The vorticity at which a superconducting ring nucleates in a non-uniform field

The linearized Ginzburg–Landau operator H = (−i∇ − A)² − 16r² acts on the continuum ring 1/2 < r < 1, with ψ = 0 at r = 1/2 and ∂ψ/∂r = −½ψ at r = 1. The field is B = 6 − 8r², in the hole too, so A_φ = 3r − 2r³. Which angular factor e^(imφ) has the lowest level E, and what is E?

Bounds are rounded outwards (lower ones down, upper ones up). Gaps come from the printed numbers.

The enclosed flux is Φ = 3r² − 2r⁴ quanta, and sector m has the potential (m − Φ)²/r² − 16r². Since 0.625 ≤ Φ ≤ 1.125, any m < 0 or m > 2 has a higher potential everywhere than the nearer of those two, and can't be lowest. Put r = 1/2 + ½x and call the radial function f(x). For f > 0 obeying the boundary conditions, a sector's lowest level lies within the range of Hf/f (Barta). When its numerator and denominator are expanded in x^j(1 − x)^(n − j), with n the larger degree, Hf/f is a weighted mean of the ratios of their coefficients. Numerical solutions suggest separating the sectors at −1.6.

m = 1: Hf = [−(64 + 128x + 64x²)f″ − (64 + 64x)f′ − (55 + 304x + 320x² + 232x³ + 122x⁴ + 16x⁵ − 16x⁶ − 8x⁷ − x⁸)f]/(16 + 32x + 16x²), with f′(1) = −(1/4)f(1).
  f = x(62 − 31x + 18x² − 23x³ + 6x⁴), f′ = 62 − 62x + 54x² − 92x³ + 30x⁴,
  Hf/f = (−2386 − 8823x + 11762x² − 2399x³ − 9070x⁴ + 4150x⁵ + 2708x⁶ + 1126x⁷ − 262x⁸ − 351x⁹ − 70x¹⁰ + 25x¹¹ + 6x¹²)/(992 + 1488x + 288x² − 288x³ − 352x⁴ − 176x⁵ + 96x⁶).
The ratios are −2386/992 ≈ −2.41, −37455/13392 ≈ −2.80, −242767/82128 ≈ −2.96, −894964/302672 ≈ −2.96, −2138236/746576 ≈ −2.86, −3544636/1297904 ≈ −2.73, −4234588/1629360 ≈ −2.60, −3707584/1486576 ≈ −2.49, −2368576/976912 ≈ −2.42, −1069440/450176 ≈ −2.38, −317440/137792 ≈ −2.30, −53504/25088 ≈ −2.13, −3584/2048 ≈ −1.75, all below −1.6.

m = 0: Hf = [−(64 + 64x)f″ − 64f′ − (39 + 137x + 183x² + 113x³ + 25x⁴ − 9x⁵ − 7x⁶ − x⁷)f]/(16 + 16x).
  f = x(8 − 4x + x² − x³), f′ = 8 − 8x + 3x² − 4x³,
  Hf/f = (328 − 748x + 69x² − 270x³ + 206x⁴ + 242x⁵ + 108x⁶ + 14x⁷ − 6x⁸ − 6x⁹ − x¹⁰)/(128 + 64x − 48x² − 16x⁴).
The ratios are 328/128 ≈ 2.56, 2532/1344 ≈ 1.88, 8097/6288 ≈ 1.29, 12714/17280 ≈ 0.74, 6296/30896 ≈ 0.20, −11920/37536 ≈ −0.32, −25580/31344 ≈ −0.82, −22072/17728 ≈ −1.25, −9712/6480 ≈ −1.50, −1888/1376 ≈ −1.37, −64/128 ≈ −0.50, all above −1.6.

m = 2: Hf = [−(64 + 128x + 64x²)f″ − (64 + 64x)f′ + (57 − 432x − 320x² − 168x³ − 106x⁴ − 16x⁵ + 16x⁶ + 8x⁷ + x⁸)f]/(16 + 32x + 16x²).
  f = x(38 − 19x + 19x² − 33x³ + 20x⁴ − 5x⁵), f′ = 38 − 38x + 57x² − 132x³ + 100x⁴ − 30x⁵,
  Hf/f = (−266 − 5531x + 19723x² − 24601x³ − 2400x⁴ + 11369x⁵ + 202x⁶ + 1434x⁷ − 562x⁸ − 185x⁹ + 155x¹⁰ + 47x¹¹ − 20x¹² − 5x¹³)/(608 + 912x + 304x² − 224x³ − 432x⁴ + 32x⁵ + 160x⁶ − 80x⁷).
The ratios are −266/608 ≈ −0.44, −8989/8816 ≈ −1.02, −67397/58672 ≈ −1.15, −248770/237200 ≈ −1.05, −570655/649408 ≈ −0.88, −943168/1270160 ≈ −0.74, −1275784/1823936 ≈ −0.70, −1501704/1945072 ≈ −0.77, −1463772/1539040 ≈ −0.95, −1066640/891648 ≈ −1.20, −526112/367312 ≈ −1.43, −156608/101760 ≈ −1.54, −22528/16960 ≈ −1.33, −640/1280 ≈ −0.50, all above −1.6.

So the ground state has m = 1. Polynomials fitted to flatten Hf/f about the numerical energies, checked exactly, for it and for m = 2, which lies about 1.26 higher:
degree | E ≥ | E ≤ | m = 2 level ≥ | ≤ | E's gap/splitting | seconds
3 | −5 | 6 | −4 | 13 | 8.7 | 0.007
4 | −3.3 | 0.1 | −3.2 | 3.4 | 2.7 | 0.01
6 | −2.43 | −2.21 | −1.31 | −0.80 | 0.17 | 0.02
8 | −2.3285 | −2.3216 | −1.082 | −1.054 | 0.0055 | 0.02
11 | −2.325196 | −2.325125 | −1.06832 | −1.06800 | 5.6e-5 | 0.04
15 | −2.32516057 | −2.32516045 | −1.06815852 | −1.06815789 | 9.5e-8 | 0.06

The candidate sectors' lowest levels are about −0.735 (m = 0), −2.325 (m = 1) and −1.068 (m = 2).

The lowest sector as B is scaled:
factor | m | lower | upper
0.3 | 0 | −2.1945 | −2.1944
0.55 | 1 | −2.0871 | −2.0870
0.85 | 1 | −2.3180 | −2.3179
1 | 1 | −2.3252 | −2.3251
1.1 | 1 | −2.2899 | −2.2898
So E is lower at factor 0.85 than at 0.55, although the field is stronger.